³⁷Ar in the s1/2–d3/2–f7/2 shell model with a surface delta force, spin 3/2

³⁷Ar is modelled as four protons and five neutrons outside an inert ²⁸Si core, in the finite basis of the orbits 1s1/2, 0d3/2 and 0f7/2 at ε = 0, 1.3 and 3.6 MeV. They interact only through the surface delta force −4πA δ(Ω₁₂), with all radial integrals set to 1 and A = 1.2 MeV for pairs of isospin 0 and 0.7 MeV for isospin 1. Bound E, the lowest of the 12,445 levels with spin I = 3/2 and either parity.

After allowing for any numerical error, bounds are rounded outwards (lower ones down, upper ones up). Gaps come from the printed numbers, and each set of other percentages is rounded to sum to 100%, counting any unlisted rest.

Some diagonal elements of the interaction V, in MeV:
d3/2–d3/2, J = 0…3: −1.40, −1.44, −0.28, −1.44
d3/2–f7/2, J = 2…5: −4.11, −1.37, −0.91, −1.75 (T = 0) and 0, −0.27, 0, −0.85 (T = 1)
f7/2–f7/2, J = 0…7: −2.80, −2.51, −0.67, −1.18, −0.33, −1.13, −0.16, −1.96
Between J = 0 pairs in s1/2, d3/2, f7/2, V ≈ [−0.70, −0.99, −1.40; −0.99, −1.40, −1.98; −1.40, −1.98, −2.80].

Average over all determinants of protons (s1/2)² (d3/2)², neutrons (s1/2)² (d3/2)³. Pair counts times means of the unrounded V, isospin 0 then 1, are 3·(−1.200) + 3·(−0.700) for s1/2–s1/2, 5·(−1.800) + 15·(−0.350) for s1/2–d3/2 and 3.75·(−1.440) + 6.25·(−0.467) for d3/2–d3/2. With Σε = 6.5, this centroid, taken without regard to spin, is −21.77.

H is the sum over 36 pairs of V + (ε₁ + ε₂)/8, whose lowest eigenvalues, with their (J, T), are at least −4.965 (1⁺, 0), −4.320 (0⁺, 1), −3.502 (2⁻, 0) and −2.710 (4⁻, 0). So E ≥ 36·(−4.965) ≥ −178.74. By Sasaki's bound one pair state holds at most (9 − 1)/2 = 4 pairs, so filling the multiplets gives E ≥ 12·(−4.965) + 12·(−4.320) + 12·(−3.502) ≥ −153.45.

Minimizing ⟨H⟩ over two-body density matrices that obey necessary conditions gives a lower bound. Coupled to good angular momentum, the matrix has 47 entries, with ⟨I²⟩ = 15/4 (which fixes the spin only on average) and ⟨T²⟩ ≥ 3/4. D, Q and G require ⟨O†O⟩ ≥ 0 for O = aa, a†a† and a†a, and T1 and T2 require ⟨O†O + OO†⟩ ≥ 0 for a†a†a† and a†a†a, in blocks labelled by the rank, parity and isospin of O. Where a row's optimum clearly violates a block not yet imposed, one is named.
conditions | blocks, largest size | E ≥ | gap | violated eigenvalue | time
D | 18, 4 | −118.55 | 861% | G(1⁺, 0): −3.4 | 30 ms
DQ | 36, 4 | −118.51 | 861% | G(1⁺, 0): −3.2 | 80 ms
DG | 42, 5 | −45.88 | 139% | T2(3/2⁺, 1/2): −0.28 | 70 ms
DQG | 60, 5 | −45.88 | 139% | T2(3/2⁺, 1/2): −0.28 | 70 ms
+T1 | 93, 13 | −45.50 | 136% | T2(1/2⁺, 1/2): −0.21 | 0.1 s
+T2 | 132, 38 | −37.82 | 59% | – | 0.5 s
From above, diagonalization in the better parity sector (79,030 states, 5 s) gives −31.84. So −37.82 ≤ E ≤ −31.84 MeV, with the lower bound from the +T2 row, whose own certificate isn't printed. Gaps to that upper bound are shares of 10.07 MeV, the trial state's gain below the centroid.

In the trial state, the DQG certificate's squares make up its gap of 14.04 MeV (G 70%, D 30%). Of its 24 G blocks, these matter most. Listed, from unrounded values, are the lowest eigenvalue at the DQ optimum, the MeV lost if the block is dropped, its squares' value in the trial state, and the main transitions in its leading square (where that is well determined).
block | eigenvalue | loss | value | transitions
(1⁺, 1) | −0.92 | 4.6 | 2.30 | 44% f7/2→f7/2, 26% d3/2→d3/2, 16% d3/2→s1/2
(1⁺, 0) | −3.23 | 3.4 | 1.39 | 34% d3/2→d3/2, 32% d3/2→s1/2, 19% s1/2→s1/2
(3⁺, 0) | −2.01 | 3.3 | 0.32 | 100% f7/2→f7/2
(2⁻, 1) | −0.26 | 2.4 | 2.09 | 70% f7/2→d3/2, 30% d3/2→f7/2
(4⁻, 1) | −0.29 | 0.79 | 2.16 | 66% f7/2→s1/2, 19% s1/2→f7/2, 9% f7/2→d3/2
(3⁻, 0) | −1.45 | 0.35 | 0.29 | 37% f7/2→s1/2, 30% f7/2→d3/2, 21% s1/2→f7/2
(2⁺, 0) | −2.58 | 0.25 | 0.22 | 70% d3/2→s1/2, 28% s1/2→d3/2
(0⁺, 0) | 2.37 | 0.22 | 0.54 | –

The orbits' occupations (uncertified), and the number of pairs in the fullest J = 0 isotriplet:
optimum | s1/2 | d3/2 | f7/2 | pairs
DQ | 2.06 | 2.74 | 4.21 | 24.00
DQG | 1.97 | 3.14 | 3.89 | 2.12
+T1 | 1.86 | 3.17 | 3.97 | 2.39
+T2 | 2.81 | 3.58 | 2.62 | 2.49
diagonalization | 2.87 | 4.04 | 2.10 | 2.39

With ⟨H⟩ ≤ −31.84 added, the last rung proves that the lowest state has, on average, 0.38 to 3.97 nucleons in s1/2, 0.97 to 6.43 in d3/2 and 0.41 to 5.61 in f7/2.